Slicing a valley into transverse oscillators

A particle in two dimensions has H = −∇² + V with V = (4x² + 1)²(y − x²/4)² (ħ²/2m = 1). E₀ is its lowest energy. Bound E₀ from below by solving for y at fixed x, and from above by a trial state.

Bounds are rounded outwards (lower ones down, upper ones up). Gaps and percentages come from the rounded numbers as printed.

At fixed x the y oscillator has energy at least 4x² + 1. So E₀ is at least the lowest level of a particle on the line, for which now V = 4x² + 1. That confines, though the valley's floor is flat. Its ground state is even, so work on x > 0. For real W(x), integrating ‖ψ′ + Wψ‖² by parts gives H = A†A + U, with A = d/dx + W and U = V + W′ − W² (W(0) = 0 leaves no boundary term). As A†A ≥ 0, E₀ ≥ inf U, and a number lies under U if the difference can be written with no negative term.

With W = ax, U = (4 − a²)x² + a + 1, and inf U is largest near a = 2.00. For W = 2x,
  W′ = 2 and W² = 4x²
  U = 3
so E₀ ≥ 3.

Upper bound, in the plane. Under ψ², let x and y − κx²/4 be independent Gaussians with variances α and β, and means 0. The Gaussian has ⟨H⟩ = 1/(4α) + 1/(4β) + ακ²/(16β) + β(48α² + 8α + 1) + (1 − κ)²(105α⁴ + 15α³/2 + 3α²/16), and α = 1/5, β = 1/5 and κ = 4/5 give E₀ ≤ 5/4 + 5/4 + 1/25 + 113/125 + 471/50000 < 3.46.

So 3.00 ≤ E₀ ≤ 3.46, a gap of 14% of the zero-point energy. Numerically (uncertified) E₀ ≈ 3.198. On the same scale the lower bound misses it by 6.2%, and the upper by 8.2%. The problem on the line has its level near 3.000, so slicing causes 100% of the best lower bound's miss.